Second-order bounds on the quadrupole moment Θ_zz of SiAs⁻

SiAs⁻ has a bond of 2.11 Å, with z pointing from Si to As. Ĥ is the Coulomb Hamiltonian of 10 electrons (38 more are frozen) in 8 orbitals: 10σ² 11σ² 12σ² 5π⁴ of Hartree–Fock (RHF) in aug-cc-pVDZ, and the 3 virtual combinations closest to the STO-3G space. Its rounded integrals define a finite-basis problem, not the continuum one. Energies are in Eh, with totals counted from E(RHF) = −2523.119 Eh. The Fock levels are 10σ −0.571 (69% on As), 11σ −0.309 (59% on Si), 12σ −0.126 (52% on Si), 5π −0.101 (67% on As), 6π 0.349 (67% on Si) and 13σ 0.620 (57% on Si). Percentages are uncertified weights of orbitals on atoms and, below, of vectors in excitations i → a of the RHF determinant (only the largest are listed).

ψ is the lowest of 328 ¹A₁ states (in C₂v), and A is the quadrupole moment Θ_zz, ½Σq(3z² − r²) over all charges q, about the centre of nuclear charge (in ea₀²). Operators are projected on these states. Enclose ⟨A⟩ in ψ with a width quadratic in the error of the trial states φ: configuration interaction truncated by excitation rank. A sharp floor under the second level may be used. Bounds are rounded outwards. Widths are taken from the printed bounds; other table entries, intermediate steps and diagnostics use unrounded values.

As exceptions, shares of the width and ratios quoted in the text come from the printed numbers. The bound s on the sine of φ's angle to ψ is rounded up.

The one-electron matrix of A has the rounded eigenvalues −17.91, −6.65, −6.22 (×2), −2.81, 0.52, 0.78 (×2), and the nuclei and frozen electrons add 38.41. Filling the unrounded ones from either end with 5 pairs gives A₋ = −41.3 ≤ A ≤ A₊ = 24.6. The second ¹A₁ level (94% 5π → 6π), rounded down, is β = 0.150. A verified Cholesky factorization of Ĥ − β plus a rank-one term proves that only ψ lies below it (this step needs the whole matrix, and is not timed below). Let E and a be the means in φ, r = (Ĥ − E)φ, σ = ‖r‖ and f = (A − a)φ. By Temple and Eckart, the sine of φ's angle to ψ is at most s = σ/√(σ² + (β − E)²).

For x ⊥ φ, subtracting [Ĥ, |x⟩⟨φ| − |φ⟩⟨x|] from A leaves ⟨A⟩ unchanged since ψ is an eigenstate (the hypervirial theorem). In φ, the mean becomes a′ = a − 2⟨r, x⟩ and the spread ρ = ‖f − Kx‖, where K is Ĥ − E projected off φ. Splitting ψ along and across φ then puts ⟨A⟩ between a′ ∓ 2sρ + s²(A∓ − a′ ∓ 2σ‖x‖), and solving Kx ≈ f removes the term linear in s.

CISDTQ has E = −0.0638 and σ = 0.02408, so s = 0.02408/√(0.02408² + 0.2138²) ≈ 0.112. It has a = −5.506, ‖f‖ = 8.578 and ⟨r, f⟩ = −0.00462. On f, K has mean 0.61048 and root mean square 0.62935, so the best multiple is x = (0.61048/0.62935²) f = 1.54 f, with ρ = 8.578×√(1 − (0.61048/0.62935)²) ≈ 2.08. With x minimizing ρ among m vectors f, Kf, …:
m | ms | ρ | ‖x‖ | a′ | 2sρ | lower | upper
0 | – | 8.58 | 0 | −5.506 | 1.92 | −7.9 | −3.2
1 | 1 | 2.08 | 13.2 | −5.492 | 0.467 | −6.5 | −4.6
2 | 4 | 1.30 | 14.1 | −5.506 | 0.291 | −6.3 | −4.8
4 | 8 | 0.549 | 14.9 | −5.495 | 0.123 | −6.1 | −4.9
8 | 12 | 0.0449 | 15.4 | −5.496 | 0.0100 | −5.97 | −5.09
16 | 16 | 0.000180 | 15.4 | −5.496 | 4.04×10⁻⁵ | −5.96 | −5.10

At m = 8 the bounds are −5.496 − 0.0100 − 0.0125×(35.80 + 0.74) and −5.496 + 0.0100 + 0.0125×(30.10 + 0.74). The two terms in ρ are then 2.3% of the width, against 82% at m = 0. The last x is 38% 11σ → 13σ, 32% 5π → 6π and 13% 12σ → 13σ, and its largest contributions to a′ − a are 0.0078 (12σ² 5π³ → 6π³ 13σ²), 0.0058 (12σ 5π⁴ → 6π⁴ 13σ) and −0.0015 (11σ 12σ 5π³ → 6π³ 13σ²).

Diagonalization gives −5.498, from which these errors are counted. Each row uses the first m within 15% of its best width (before clipping to A's range), and the last column divides its width by 0.353, the distance from RHF's −5.145 to the uncertified true −5.498 (A₋ or A₊ marks a bound no better than that):
φ | dimension | σ | s | error of a | of the last a′ | width at m = 0 | m used | lower | upper | relative width
RHF | 1 | 0.255 | 0.862 | 0.35 | 0.098 | 66 | 1 | A₋ | A₊ | 190
CISD | 44 | 0.0916 | 0.402 | −0.085 | 0.028 | 26 | 4 | −13 | 1 | 40
CISDT | 127 | 0.0700 | 0.315 | 0.093 | 0.012 | 18 | 4 | −9.6 | −1.9 | 22
CISDTQ | 251 | 0.0241 | 0.112 | −0.0083 | 0.0018 | 4.7 | 8 | −5.97 | −5.09 | 2.5
CISDTQ5 | 309 | 0.00622 | 0.0291 | 0.0012 | 4.8×10⁻⁵ | 1.2 | 8 | −5.531 | −5.470 | 0.17

From CISD to CISDTQ5, s falls 14-fold, the plain width 22-fold and the corrected one 230-fold. The RHF value, −5.1447, is first excluded by CISDTQ5, and that proves that correlation in this space lowers ⟨A⟩ by 0.325 to 0.387 ea₀². ⟨A⟩ is negative, as CISDT is the first to prove. Of the uncertified shift, −0.353, changes of occupation (chiefly 11σ −0.017, 12σ −0.021, 5π −0.098, 6π +0.117 and 13σ +0.026) supply −0.355. The other 0.002 is off-diagonal, A_pq times the density matrix, with its largest terms from 5π–6π (4×2.30×(−0.0299) ≈ −0.28), 12σ–13σ (2×3.14×0.0226 ≈ 0.14) and 11σ–13σ (2×4.42×0.0145 ≈ 0.13).

Changing Si–As from 2.11 Å, with new orbitals, CISDTQ5 gives:
Si–As | RHF | range | s | m | ρ | a′ | lower | upper
1.80 Å | −7.29 | [−36.6, 20.3] | 0.018 | 8 | 0.017 | −7.440 | −7.450 | −7.431
2.50 Å | −3 | [−49.6, 32.3] | 0.052 | 8 | 0.089 | −3.74 | −3.88 | −3.63
2.80 Å | −2.08 | [−58.1, 39] | 0.079 | 8 | 0.15 | −3.23 | −3.59 | −2.93
3.40 Å | −6.3 | [−87, 54] | 0.12 | 8 | 0.29 | −7.6 | −8.7 | −6.6

So ⟨A⟩ is higher at 2.80 Å than at any other value shown.